Raising a lower bound with many small moment matrices: 6 electrons in 5 orbitals of triplet oxyallyl with its C4–H7 and C4–H8 bonds stretched to 1.95 Å

Triplet oxyallyl (C₃H₄O, SMILES O=C([CH2])[CH2], with its heavy atoms numbered from the left), with its C4–H7 and C4–H8 bonds stretched from 1.07 to 1.95 Å. It lies in the xy plane. We keep 6 electrons in 5 localized ROHF/6-31G orbitals of the triplet, and freeze the other 24. Filled in the mean field: 1 = σ(C4–H7), 2 = p(O). Half filled: 3 = pz(O) − pz(C3), 4 = pz(O) − pz(C4). Empty: 5 = σ*(C4–H7).

Let a_p and b_p remove an up and a down electron from orbital p, and E_pq = a_p†a_q + b_p†b_q. Then H = Σ h_pq E_pq + ½ Σ (pq|rs) (E_pq E_rs − δ_qr E_ps) is defined by these rounded integrals, with h_pq = h_qp and (pq|rs) = (qp|rs) = (rs|pq). Any others are set to zero. That can drop small repulsion integrals, apart from their mean field, which we add to h. With that and the rounding, this H is only a model of the active space. Energies are in millihartree.
h11 = −2064, h22 = −2226, h33 = −1534, h44 = −1979, h55 = −1569, h12 = 21, h15 = −219, h25 = −24, h34 = −120
(11|11) = 484, (11|22) = 193, (11|33) = 174, (11|44) = 422, (11|55) = 432, (22|22) = 755, (22|33) = 288, (22|44) = 290, (22|55) = 195, (33|33) = 473, (33|44) = 224, (33|55) = 164, (44|44) = 488, (44|55) = 360, (55|55) = 512
(14|14) = 61, (15|15) = 98, (23|23) = 6, (24|24) = 6, (34|34) = 17, (45|45) = 18
(11|15) = 91, (11|25) = −3, (11|34) = −22, (22|12) = −15, (22|15) = 16, (22|25) = 17, (22|34) = 70, (33|12) = −5, (33|15) = 13, (33|25) = 6, (33|34) = −10, (44|12) = −9, (44|15) = 95, (44|25) = 3, (44|34) = −11, (55|15) = 20, (55|25) = −7, (55|34) = −15
(12|15) = −4, (13|14) = −7, (13|45) = −3, (14|24) = −5, (14|35) = −3, (14|45) = 24, (15|25) = 2, (15|34) = −8, (23|24) = 5, (25|34) = 2, (35|45) = −2

E₀ is the lowest energy of this finite-basis H for 6 electrons with total spin 1. ⟨H⟩ is linear in the moments γ_pq = ⟨E_pq⟩ and Γ(pq|rs) = ⟨E_pq E_rs⟩ − δ_qr γ_ps, the spin-free one- and two-electron reduced density matrices (RDMs). As H is real, we can take the state to be real, with γ_pq = γ_qp and Γ(pq|rs) = Γ(rs|pq) = Γ(qp|sr). Minimizing ⟨H⟩ over all values of the moments that meet a chosen set of necessary conditions is a semidefinite program, and gives a lower bound (the variational 2-RDM method, or bootstrap).

Our operators are the excitations E_pq, the triplet excitations M_pq = √6 b_p†a_q, the singlet pairs S_pq = b_q a_p + b_p a_q, the triplet pairs T_pq = √6 a_q a_p, the hole pairs S† and T†, and c_p = √2 a_p and c†. The square roots only clear fractions. Averaging a state over all directions of its spin leaves γ and Γ unchanged, so we always do so, for trial states too. Then γ and Γ determine the averages of our operators' products. Normal ordering gives
⟨M_pq†M_rs⟩ = 3δ_pr γ_qs − Γ(qp|rs) − 2Γ(qs|rp)
⟨S_pq†S_rs⟩ = Γ(pr|qs) + Γ(ps|qr)
For holes, add 2δ_pq w_rs + 2δ_rs w_pq − δ_ps w_rq − δ_rq w_ps to each Γ(pq|rs), where w = δ − γ.

The N-representability conditions that we impose are:
- Sum rules, two for the number of electrons and one for the total spin: Σ γ_pp = 6, Σ_r Γ(pq|rr) = 5γ_pq and Σ Γ(pq|qp) = −10.
- Box bounds: 0 ≤ γ_pp ≤ 2, 0 ≤ Γ(pp|qq) ≤ 4, and any other γ is within ±1 and Γ within ±2.
- ⟨A†A⟩ ≥ 0 for each single operator A above.
- The square O†O has ⟨O†O⟩ ≥ 0 for every real combination O of the operators in a chosen basis, so that their moment matrix ⟨A†B⟩ is positive semidefinite. It has a block for each type of operator, and the constant 1 counts as type E. Complete blocks give the P (S, T), Q (S†, T†) and G (E, M) conditions.

This H is small enough to diagonalize, so we do that first. To make a trial state, we take the main kets of the exact lowest state, and optimize and round their amplitudes. This trial state, which we don't normalize, gives an upper bound. In its kets, pq creates the singlet pair a_p†b_q† + a_q†b_p†, pp creates a_p†b_p†, and a lone p creates a_p†.
ψ = 100|11 22 3 4⟩ − 11|22 55 3 4⟩ − 7|22 45 1 3⟩ + |15 22 3 4⟩
Its energy is U ≈ −7613.219, and its correlation energy, counted from its first ket, is 13.2. The orbitals hold 1.97, 2.00, 1.00, 1.00 and 0.03 electrons. By the gap we mean U minus the lower bound, and by a gain or loss a rise or fall of the lower bound. We also solve with complete blocks beforehand, and use that bound and E₀ to judge our progress and decide when to stop.

We start with these operators in the basis:
Complete blocks: E, S
The bound is then −7624.06.

Small matrices are cheaper than large ones, so instead of enlarging that basis we now choose small sets of operators of one type, and require each set's own moment matrix to be positive semidefinite. Sets may overlap. A step can start a new set, extend one, or merge two, and its cost is the number of new entries below the diagonal. At each step we look for moves that would rule out the current minimizer, and shortlist them by cheap estimates that use ψ. We try each candidate by solving again, and keep the one that gains most for its cost. Those that we show or work through are picked afterwards: the best of each sort of move, and a random sample of the others. Choices are made before rounding, and ties or very near ties are broken arbitrarily. Gains, losses and computed bounds follow from the rounded gaps, so a very small gain or loss shows as zero. Moments, matrix entries, weights and other diagnostics are each rounded from unrounded values, so they can disagree in the last digits, or show as zero when small. Numbers are computed in floating point unless they are called proved. Proved bounds are rounded outwards, and the windows between them come from the printed numbers, as do percentages. By the minimizer we mean the optimal moments, taken near their analytic centre if they aren't unique.

Steps 1 and 2, showing only what we keep:
step | gap | choice | cost | gain
1 | 10.84 | start {S11†, S44†} | 1 | 3.97
2 | 6.87 | start {M15, M44, M51} | 3 | 1.86

The dual solution is a certificate: it writes ⟨H⟩ as the bound plus nonnegative terms, such as weighted squares. A term's slack is its value in ψ, so the slacks add up to the gap and show where the bound, or ψ, falls short. In a tight certificate, an operator's square can therefore have a large weight only if the operator nearly annihilates ψ. A certificate's split into squares isn't unique, so squares that we quote in different places can come from different splits.

Step 3. The gap is 5.01. We try 18 candidates, and show 5.
Slack in each block or other part of the certificate, leaving out any that rounds to zero: single operators 0.6, E 3.5, M 0.4, S 0.3, S† 0.2.
Terms with most slack, taking at most one from each block: the square of E14 + 0.61 E45 − 0.25 E24 + 0.14 E41 + … with weight 68 has 1.5; the square of M15 − 0.13 M51 − 0.08 M44 with weight 69 has 0.37.
candidate | a violated O | ⟨O†O⟩ | in ψ | cost | gain
add S15† to {S11†, S44†} | S15† + 0.7 S44† + 0.5 S11† | −0.016 | 0.0035 | 2 | 0.34
add S55† to {S11†, S44†} | S11† + 0.9 S44† + 0.1 S55† | −0.043 | 0.0004 | 2 | 0.46
start {S22†, S33†, S34†} | S22† + 0.7 S33† + 0.6 S34† | −0.41 | 0.002 | 3 | 0.73
start {S22†, S33†, S44†} | S22† + 0.8 S33† + 0.5 S44† | −0.38 | 0 | 3 | 0.51
start {T23†, T24†} | T23† + T24† | −0.043 | 0 | 1 | 0.55
We start {T23†, T24†}.

Step 4. The gap is 4.46. We try 18 candidates, and show 4.
The minimizer has Γ(22|22) = 1.985 (2.000 in ψ) and γ55 = 0.049 (0.032 in ψ). For A = S22† and B = S25†,
⟨A†A⟩ = 4 − 4γ22 + 2Γ(22|22) = 0
⟨A†B⟩ = −2γ25 + 2Γ(22|25) = −0.013, ⟨B†B⟩ = 2 − γ22 − γ55 + Γ(22|55) + Γ(25|52) = 0
So O = A + B has ⟨O†O⟩ = −0.026, against 0 in ψ.
candidate | a violated O | ⟨O†O⟩ | in ψ | cost | gain
add S55† to {S11†, S44†} | S11† + 0.9 S44† + 0.1 S55† | −0.040 | 0.0004 | 2 | 0.44
start {S15†, S55†} | S15† − 0.04 S55† | −0.0051 | 0.00088 | 1 | 0.41
start {S22†, S25†} | S22† + S25† | −0.026 | 0 | 1 | 0.11
start {S22†, S33†} | S22† + S33† | −0.18 | 0 | 1 | 0.09
We start {S15†, S55†}.

Step 5. The gap is 4.05. We try 18 candidates, and show 9.
The minimizer has Γ(13|14) = 0.06 (0.00 in ψ; coefficient −14 in ⟨H⟩) and Γ(13|13) = 0.05 (0.00 in ψ; coefficient 0 in ⟨H⟩). For A = S11†, B = S34† and C = S33†,
⟨A†A⟩ = 4 − 4γ11 + 2Γ(11|11) = 0.08
⟨A†B⟩ = 2Γ(13|14) = 0.13, ⟨B†B⟩ = 2 − γ33 − γ44 + Γ(33|44) + Γ(34|43) = 0.02
⟨A†C⟩ = 2Γ(13|13) = 0.10, ⟨B†C⟩ = −2γ34 + 2Γ(33|34) = 0.00, ⟨C†C⟩ = 4 − 4γ33 + 2Γ(33|33) = 0
So O = A − 0.9B − 0.8C has ⟨O†O⟩ = −0.30, against 0.051 in ψ.
candidate | a violated O | ⟨O†O⟩ | in ψ | cost | gain
merge {S11†, S44†} and {S15†, S55†} | S11† + 0.9 S44† + 0.1 S15† + 0.1 S55† | −0.043 | 0.0002 | 4 | 0.54
add S15† to {S11†, S44†} | S15† + 0.8 S44† + 0.6 S11† | −0.013 | 0.0066 | 2 | 0.06
add S25† to {S11†, S44†} | S25† + 0.4 S44† | −0.0060 | 0 | 2 | 0.06
add S33† to {S11†, S44†} | S33† − 0.7 S11† | −0.094 | 0.023 | 2 | 0.09
add S34† to {S11†, S44†} | S34† − 0.8 S11† | −0.13 | 0.035 | 2 | 0.14
add S55† to {S11†, S44†} | S11† + 0.9 S44† + 0.1 S55† | −0.041 | 0.0004 | 2 | 0.46
start {S11†, S33†, S34†} | S11† − 0.9 S34† − 0.8 S33† | −0.30 | 0.051 | 3 | 0.15
start {S12†, S44†} | S12† − 0.9 S44† | −0.14 | 0 | 1 | 0.20
start {S22†, S33†} | S22† + S33† | −0.16 | 0 | 1 | 0.08
We add S55† to {S11†, S44†}.

Step 6. The gap is 3.59. We try 18 candidates, and show 6.
Slack by part: single operators 0.34, E 2.75, M 0.27, S 0.21, S† 0.02.
Terms with most slack: the square of E14 + 0.5 E45 − 0.15 E24 + 0.1 E54 + … with weight 69 has 1.3; the square of M11 with weight 13 has 0.34.
candidate | a violated O | ⟨O†O⟩ | in ψ | cost | gain
merge {S15†, S55†} and {S11†, S44†, S55†} | S15† + 0.4 S44† + 0.3 S11† | −0.0044 | 0.00025 | 2 | 0.08
add S34† to {S11†, S44†, S55†} | S34† − 0.8 S11† | −0.14 | 0.035 | 3 | 0.24
start {S11†, S15†} | S15† + 0.2 S11† | −0.0023 | 0.00004 | 1 | 0.06
start {S11†, S22†, S33†} | S33† + 0.8 S22† − 0.5 S11† | −0.22 | 0.012 | 3 | 0.13
start {S11†, S34†} | S34† − 0.8 S11† | −0.14 | 0.035 | 1 | 0.14
start {S12†, S44†} | S12† − S44† | −0.16 | 0 | 1 | 0.21
We start {S12†, S44†}.

Step 7. The gap is 3.38. We try 18 candidates, and show 6.
The minimizer has Γ(23|23) = −0.04 (0.00 in ψ; coefficient 6 in ⟨H⟩). For A = S22† and B = S33†,
⟨A†A⟩ = 4 − 4γ22 + 2Γ(22|22) = 0
⟨A†B⟩ = 2Γ(23|23) = −0.08, ⟨B†B⟩ = 4 − 4γ33 + 2Γ(33|33) = 0
So O = A + B has ⟨O†O⟩ = −0.16, against 0 in ψ.
candidate | a violated O | ⟨O†O⟩ | in ψ | cost | gain
add S34† to {S11†, S44†, S55†} | S34† − 0.8 S11† | −0.14 | 0.035 | 3 | 0.23
start {S11†, S22†, S33†} | S33† + 0.8 S22† − 0.6 S11† | −0.24 | 0.017 | 3 | 0.10
start {S11†, S34†} | S34† − 0.8 S11† | −0.14 | 0.035 | 1 | 0.12
start {S14†, S45†} | S14† + 0.1 S45† | −0.0073 | 0.010 | 1 | 0.05
start {S22†, S33†} | S22† + S33† | −0.16 | 0 | 1 | 0.07
start {S23†, S24†} | S23† + S24† | −0.015 | 0 | 1 | 0.05
We start {S11†, S34†}.

Step 8. The gap is 3.26. We try 23 candidates, and show 8.
The minimizer has Γ(23|24) = −0.021 (0.000 in ψ; coefficient 10 in ⟨H⟩), Γ(22|22) = 1.982 (2.000 in ψ), γ22 = 1.991, γ33 = 1.004, γ44 = 1.001, Γ(33|44) = 1.001 and Γ(34|43) = −0.966. For O = S22† + 0.7 S34†,
⟨O†O⟩ = [4 − 4γ22 + 2Γ(22|22)] + 0.49[2 − γ33 − γ44 + Γ(33|44) + Γ(34|43)] + 2.8Γ(23|24) = 0.000 + 0.015 − 0.059 = −0.044, against 0.0024 in ψ.
candidate | a violated O | ⟨O†O⟩ | in ψ | cost | gain
merge {S11†, S44†, S55†} and {S11†, S34†} | S11† − 0.8 S34† + 0.1 S55† | −0.041 | 0.0035 | 2 | 0.11
add S34† to {S11†, S44†, S55†} | S11† − 0.8 S34† + 0.1 S55† | −0.041 | 0.0035 | 3 | 0.11
add S22† to {S12†, S44†} | S22† + 0.9 S44† | −0.13 | 0 | 2 | 0.16
add S15† to {S11†, S34†} | S15† − 0.7 S34† + 0.6 S11† | −0.017 | 0.0089 | 2 | 0.17
start {M11, M22} | M11 + 0.6 M22 | −0.021 | 0.025 | 1 | 0.07
start {S14†, S45†} | S14† + 0.1 S45† | −0.011 | 0.010 | 1 | 0.21
start {S22†, S34†} | S22† + 0.7 S34† | −0.044 | 0.0024 | 1 | 0.03
start {S23†, S24†} | S23† + S24† | −0.020 | 0 | 1 | 0.13
We start {S14†, S45†}.

Step 9. The gap is 3.05. We try 23 candidates, and show 6.
candidate | a violated O | ⟨O†O⟩ | in ψ | cost | gain
merge {S15†, S55†} and {S11†, S34†} | S11† − 0.9 S34† + 0.1 S55† | −0.044 | 0.0043 | 4 | 0.25
merge {S15†, S55†} and {S11†, S44†, S55†} | S15† + 0.3 S11† + 0.2 S44† | −0.0049 | 0.00025 | 2 | 0.17
merge {S11†, S44†, S55†} and {S11†, S34†} | S11† − 0.9 S34† + 0.1 S55† | −0.044 | 0.0043 | 2 | 0.10
add S34† to {S11†, S44†, S55†} | S11† − 0.9 S34† + 0.1 S55† | −0.044 | 0.0043 | 3 | 0.10
add S22† to {S12†, S44†} | S22† + S44† | −0.13 | 0 | 2 | 0.18
start {S11†, S15†} | S15† + 0.3 S11† | −0.0042 | 0.00025 | 1 | 0.16
We start {S11†, S15†}.

Step 10. The gap is 2.893. We try 22 candidates, and show 8.
The minimizer has Γ(24|24) = −0.036 (0.00 in ψ; coefficient 6 in ⟨H⟩), γ22 = 1.995, γ44 = 0.998, Γ(22|22) = 1.990 and Γ(44|44) = 0.002. For O = S22† + 0.9 S44†,
⟨O†O⟩ = [4 − 4γ22 + 2Γ(22|22)] + 0.81[4 − 4γ44 + 2Γ(44|44)] + 3.6Γ(24|24) = 0.000 + 0.010 − 0.130 = −0.120, against 0 in ψ.
candidate | a violated O | ⟨O†O⟩ | in ψ | cost | gain
merge {S11†, S44†, S55†} and {S11†, S34†} | S11† − 0.9 S34† + 0.1 S55† | −0.039 | 0.0043 | 2 | 0.095
add S22† to {S11†, S44†, S55†} | S22† + 0.9 S44† | −0.12 | 0 | 3 | 0.052
add S34† to {S11†, S44†, S55†} | S11† − 0.9 S34† + 0.1 S55† | −0.039 | 0.0043 | 3 | 0.095
add S22† to {S12†, S44†} | S22† + 0.9 S44† | −0.12 | 0 | 2 | 0.104
add S22† to {S11†, S34†} | S22† + 0.7 S34† | −0.037 | 0.0024 | 2 | 0.022
start {M11, M22} | M11 + 0.6 M22 | −0.013 | 0.025 | 1 | 0.035
start {S14†, S23†} | S23† + 0.6 S14† | −0.0088 | 0.0065 | 1 | 0.022
start {S22†, S33†} | S22† + S33† | −0.14 | 0 | 1 | 0.055
We start {S22†, S33†}.

Step 11. The gap is 2.838. We try 20 candidates, and show 6.
The minimizer has Γ(13|14) = 0.020 (0.000 in ψ; coefficient −14 in ⟨H⟩). For A = S11†, B = S34† and C = S55†,
⟨A†A⟩ = 4 − 4γ11 + 2Γ(11|11) = 0.076
⟨A†B⟩ = 2Γ(13|14) = 0.041, ⟨B†B⟩ = 2 − γ33 − γ44 + Γ(33|44) + Γ(34|43) = 0.022
⟨A†C⟩ = 2Γ(15|15) = −0.50, ⟨B†C⟩ = 2Γ(35|45) = −0.01, ⟨C†C⟩ = 4 − 4γ55 + 2Γ(55|55) = 3.90
So O = A − 0.9B + 0.1C has ⟨O†O⟩ = −0.039, against 0.0043 in ψ.
candidate | a violated O | ⟨O†O⟩ | in ψ | cost | gain
merge {S11†, S44†, S55†} and {S11†, S34†} | S11† − 0.9 S34† + 0.1 S55† | −0.039 | 0.0043 | 2 | 0.096
add S34† to {S11†, S44†, S55†} | S11† − 0.9 S34† + 0.1 S55† | −0.039 | 0.0043 | 3 | 0.096
add S22† to {S11†, S34†} | S22† + 0.9 S34† | −0.11 | 0.004 | 2 | 0.119
add S55† to {S11†, S34†} | S11† − 0.9 S34† + 0.1 S55† | −0.039 | 0.0043 | 2 | 0.083
add S34† to {S22†, S33†} | S22† + 0.9 S34† | −0.11 | 0.004 | 2 | 0.122
start {S22†, S34†} | S22† + 0.9 S34† | −0.11 | 0.004 | 1 | 0.119
We start {S22†, S34†}.

Step 12. The gap is 2.719. We try 18 candidates, and show 5.
candidate | a violated O | ⟨O†O⟩ | in ψ | cost | gain
merge {S11†, S44†, S55†} and {S11†, S34†} | S11† − 0.9 S34† + 0.1 S55† | −0.039 | 0.0043 | 2 | 0.093
merge {S12†, S44†} and {S22†, S33†} | S22† + 0.9 S44† − 0.03 S33† | −0.16 | 0 | 4 | 0.193
add S22† to {S12†, S44†} | S22† + 0.9 S44† | −0.16 | 0 | 2 | 0.191
add S44† to {S22†, S34†} | S22† + 0.9 S44† | −0.16 | 0 | 2 | 0.161
start {S22†, S44†} | S22† + 0.9 S44† | −0.16 | 0 | 1 | 0.158
We start {S22†, S44†}.

Step 13. The gap is 2.561. We try 24 candidates, and show 8.
candidate | a violated O | ⟨O†O⟩ | in ψ | cost | gain
merge {S11†, S44†, S55†} and {S11†, S34†} | S11† − 0.9 S34† + 0.1 S55† | −0.041 | 0.0043 | 2 | 0.102
merge {S12†, S44†} and {S22†, S44†} | S22† − 0.7 S12† | −0.0065 | 0 | 1 | 0.033
add S33† to {S11†, S44†, S55†} | S33† − 0.9 S11† − 0.1 S55† | −0.071 | <0.0001 | 3 | 0.016
add S55† to {S11†, S34†} | S11† − 0.9 S34† + 0.1 S55† | −0.041 | 0.0043 | 2 | 0.089
add S35† to {S14†, S45†} | S14† + 0.1 S45† − 0.06 S35† | −0.0032 | 0.013 | 2 | 0.070
start {M23, M24} | M24 − 0.9 M23 | −0.010 | 0 | 1 | 0.078
start {S22†, S25†} | S22† + 0.9 S25† | −0.0079 | 0 | 1 | 0.021
start {S23†, S24†} | S23† + 0.9 S24† | −0.011 | 0 | 1 | 0.127
We start {S23†, S24†}.

Step 14. The gap is 2.434. We try 25 candidates, and show 6.
Terms with most slack: the square of E14 + 0.75 E45 − 0.17 E13 − 0.15 E35 + … with weight 41 has 0.8; the square of M11 with weight 12 has 0.29; the square of S14† + 0.11 S45† with weight 28 has 0.27.
For A = M11 and B = M15,
⟨A†A⟩ = 3γ11 − 3Γ(11|11) = 0
⟨A†B⟩ = 3γ15 − 3Γ(11|15) = 0.020, ⟨B†B⟩ = 3γ55 − 2Γ(11|55) − Γ(15|51) = 0.11
So O = A − 0.2B has ⟨O†O⟩ = −0.0036, against 0.022 in ψ.
candidate | a violated O | ⟨O†O⟩ | in ψ | cost | gain
merge {S11†, S44†, S55†} and {S11†, S34†} | S11† − S34† + 0.1 S55† | −0.034 | 0.0052 | 2 | 0.076
add S33† to {S11†, S34†} | S33† − 0.6 S11† | −0.047 | 0.017 | 2 | 0.033
add S35† to {S14†, S45†} | S14† − 0.1 S35† + 0.1 S45† | −0.0043 | 0.019 | 2 | 0.137
start {M11, M15} | M11 − 0.2 M15 | −0.0036 | 0.022 | 1 | 0.045
start {M11, M51} | M11 − 0.02 M51 | −0.0033 | 0.022 | 1 | 0.043
start {T12†, T15†} | T12† + T15† | −0.011 | 0.014 | 1 | 0.012
We add S35† to {S14†, S45†}.

Steps 15 to 17, showing only what we keep:
step | gap | choice | cost | gain
15 | 2.297 | merge {S11†, S44†, S55†} and {S11†, S34†} | 2 | 0.105
16 | 2.192 | start {M11, M15} | 1 | 0.048
17 | 2.144 | add M43 to {M15, M44, M51} | 3 | 0.142

We stop here to keep the program small. We end with 12 sets and 24 entries, for which the bound is −7615.221 and the gap is 2.002:
set | loss if removed
M11, M15 | 0.050
M15, M43, M44, M51 | 2.73
S15†, S55† | 0.027
S12†, S44† | 0.318
S11†, S15† | 0.026
S22†, S33† | 0.240
S22†, S34† | 0.387
S22†, S44† | 0.202
S23†, S24† | 0.171
S14†, S35†, S45† | 0.387
S11†, S34†, S44†, S55† | 5.94
T23†, T24† | 0.174
Merging all the sets of each type would take 89 entries and leave a gap of 1.870.

Completing every block, which gives all of P, Q and G, would leave a gap of 1.444. Adding the T1 and T2 conditions as well, ⟨O†O + OO†⟩ ≥ 0 for every cubic O, would leave 0.093.

The sum-of-squares certificate for the conditions that we chose, rounded to rational numbers and verified in exact arithmetic, proves E₀ ≥ −7615.222. These are some of its main squares:
weight | operator | slack
209 | E11 + 0.95 E55 + 0.55 E44 − 2.57 + … | 0.05
99 | M15 − 0.12 M51 − 0.08 M44 + … | 0.20
51 | S14† + 0.11 S45† − 0.05 S35† | 0.62
40 | E44 + 0.86 E15 + 0.11 E51 − 0.96 + … | 0.02
19 | S11† + 0.72 S44† − 0.15 S34† + 0.12 S55† | 0.02
14 | E45 + 0.83 E14 − 0.42 E35 − 0.34 E13 + … | 0.30
The sum E11 + E55 counts the electrons in σ(C4–H7) and σ*(C4–H7) together, and that number fluctuates much less than its parts: its variance is 0 in ψ, against 0.055 for E11 alone.
To see why M15 and M51 go together, note that M15|22 55 3 4⟩ = −M51|11 22 3 4⟩. These kets have amplitudes −11 and 100 in ψ, so they cancel in M15 − 0.11 M51. Its square averages to 0.015 in ψ, against 0.086 for M15 alone.
Note that S14†|22 45 1 3⟩ = S45†|11 22 3 4⟩ and S14†|15 22 3 4⟩ = −S45†|11 22 3 4⟩. In ψ, |22 45 1 3⟩, |15 22 3 4⟩ and |11 22 3 4⟩ have amplitudes −7, 1 and 100, so they cancel in S14† + 0.08 S45†. Its square averages to 0.010 in ψ, against 0.018 for S14† alone.

With the trial state, we have proved −7615.222 ≤ E₀ ≤ −7613.218, a window of 2.004, or 15% of ψ's correlation energy. Our earlier diagonalization gave E₀ ≈ −7613.302, so the lower bound is off by 1.920 and the upper by 0.084.